Exactly solvable pieces for the mixed-spin (1/2, 1) Heisenberg model on a 1/8-depleted square lattice, J = (1, 3/4, 2/3)

Spins 1/2 (A and C sites) and 1 (B sites) sit on an infinite square lattice with 1/8 of its sites removed. Its 2D cell has seven sites (A1, A2, B, C1 to C4), and C3(0,1) is C3 shifted by (0,1) cells. Each cell's twelve bonds form three symmetry classes:
class 1, J₁ = 1: A1–C1, A1–C2, A2–C3, A2–C4 (making three-site paths)
class 2, J₂ = 3/4: B–C1, B–C2, B–C3(0,1), B–C4(0,1) (making four-arm stars)
class 3, J₃ = 2/3: A1–C3, A1–C4(−1,0), A2–C1, A2–C2(1,0) (making three-site paths)
H = Σ J Sᵢ·Sⱼ counts each bond once, with ħ = 1. Bound the ground-state energy per site, e.

Decimal bounds are rounded outwards (lower ones down, upper ones up). Gaps and percentages come from the printed numbers.

Let cₖ be the mean of ⟨S·S⟩ over class k. The classes have 4/7, 4/7 and 4/7 bonds per site, so e = (4/7)c₁ + (3/7)c₂ + (8/21)c₃. An operator inequality on a small piece, averaged over its symmetry copies, constrains c₁, c₂ and c₃ in any state. Minimizing e under such constraints gives a lower bound. A piece's sites are numbered as listed, and a sum of spins shares its letter with its quantum number.

Single bonds allow −3/4 ≤ c₁, c₃ ≤ 1/4 for spins 1/2 and 1/2 and −1 ≤ c₂ ≤ 1/2 for spins 1/2 and 1, so e ≥ −8/7, with the optimum c = (−3/4, −1, −3/4).

Stars.
(a) On the two-arm star {C1, A1, B}, K = S₂+S₃ and T = S₁+K give S₁·K = (1/2)T(T+1) − (1/2)K(K+1) − 3/8, with minimum −5/4 at (K, T) = (3/2, 1) (next −3/4 at (1/2, 0), then 1/4 at (1/2, 1)). Its bonds 1–2 (class 1) and 1–3 (class 2) give c₁ + c₂ ≥ −5/4, which the last optimum's −7/4 violates.
(b) On the three-arm star {A1, C1, C2, C3}, K = S₂+S₃+S₄ and T = S₁+K give S₁·K = (1/2)T(T+1) − (1/2)K(K+1) − 3/8, with minimum −5/4 at (K, T) = (3/2, 1) (next −3/4 at (1/2, 0), then 1/4 at (1/2, 1)). Its bonds 1–2, 1–3 (class 1) and 1–4 (class 3) give 2c₁ + c₃ ≥ −5/4, which the last optimum's −9/4 violates.
(c) On the three-arm star {C1, A1, A2, B}, K = S₂+S₃+S₄ and T = S₁+K give S₁·K = (1/2)T(T+1) − (1/2)K(K+1) − 3/8, with minimum −3/2 at (K, T) = (2, 3/2) (next −1 at (1, 1/2), then 0 at (0, 1/2)). Its bonds 1–2 (class 1), 1–4 (class 2) and 1–3 (class 3) give c₁ + c₂ + c₃ ≥ −3/2, which the last optimum's −5/2 violates.
By (a), (b) and (c), e = (5/42)(c₁ + c₂) + (1/14)(2c₁ + c₃) + (13/42)(c₁ + c₂ + c₃) ≥ −25/168 − 5/56 − 13/28 = −59/84, now at c = (−1/2, −3/4, −1/4).

Complete multipartite pieces.
(d) On the square {A1, A2, C1, C3} (opposite corners first), K = S₁+S₂, L = S₃+S₄ and T = K+L give K·L = (1/2)T(T+1) − (1/2)L(L+1) − (1/2)K(K+1), with minimum −2 at (K, L, T) = (1, 1, 0) (next −1 at (1, 1, 1)). Its bonds 1–3, 2–4 (class 1) and 1–4, 2–3 (class 3) give 2c₁ + 2c₃ ≥ −2, which the last optimum's −3/2 satisfies.
They gain nothing, as c = (−1/2, −3/4, −1/4) still satisfies both inequalities kept for these pieces. The other is 2c₁ + 2c₂ ≥ −5/2, from equal weights on the square {C1, C2, A1, B} (opposite corners first).

Trial states give upper bounds.
Put C1, C2, C3 and C4 down and A1, A2 and B up in every cell. Then 4 of 4, 4 of 4 and 4 of 4 bonds are antiparallel, so c = (−1/4, −1/2, −1/4) and e ≤ −19/42 < −0.4523.
On each antiparallel bond, with i up and j down, now apply exp(−2iθ SˣᵢSʸⱼ), and write s = sin θ, u = cos θ. These gates commute, and a partner of spin S shortens a site's mean spin by u^(2S). Summing 2S over a site's partners gives m = 4. With g = uᵐ⁻¹, a gated bond's ⟨S·S⟩ is multiplied by gᵢgⱼ + s(gᵢ + gⱼ):
  c₁ = −(1/4)u⁶ − (1/2)su³
  c₂ = −(1/2)u⁶ − su³
  c₃ = −(1/4)u⁶ − (1/2)su³
At s = 0.27, c ≈ (−0.3197, −0.6394, −0.3197) and e ≤ −0.5785.

Each row keeps the pieces above it, except in the last column. Gaps run from the exact fractions above to the −0.5785 of the gated state, relative to its magnitude.
pieces added | inequalities kept for these pieces (the strongest for each left side) | e ≥ | gap | e ≥ from these and single bonds
single bonds | 6 | −1.1429 | 98% | −1.1429
stars | 9 | −0.7024 | 21% | −0.7024
complete multipartite pieces | 2 | −0.7024 | 21% | −0.8572
The last column also rests on:
  for complete multipartite pieces, e = (5/21)c₂ + (4/21)(2c₁ + 2c₃) + (2/21)(2c₁ + 2c₂) ≥ −5/21 − 8/21 − 5/21 = −6/7
Of the inequalities kept in all rows together, six aren't printed above, as no bound in the table needs them.

So −0.7024 ≤ e ≤ −0.5785. The gated state leaves slack 0.2909 in (a), 0.2909 in (b) and 0.2212 in (c). Multiplied by 5/42, 1/14 and 13/42, that is 28%, 17% and 55% of the gap of 0.1239. With e ≤ −0.5785, single bonds and the lettered inequalities force −0.701 ≤ c₁ ≤ 0.213; c₂ ≤ −0.349; c₃ ≤ 0.151.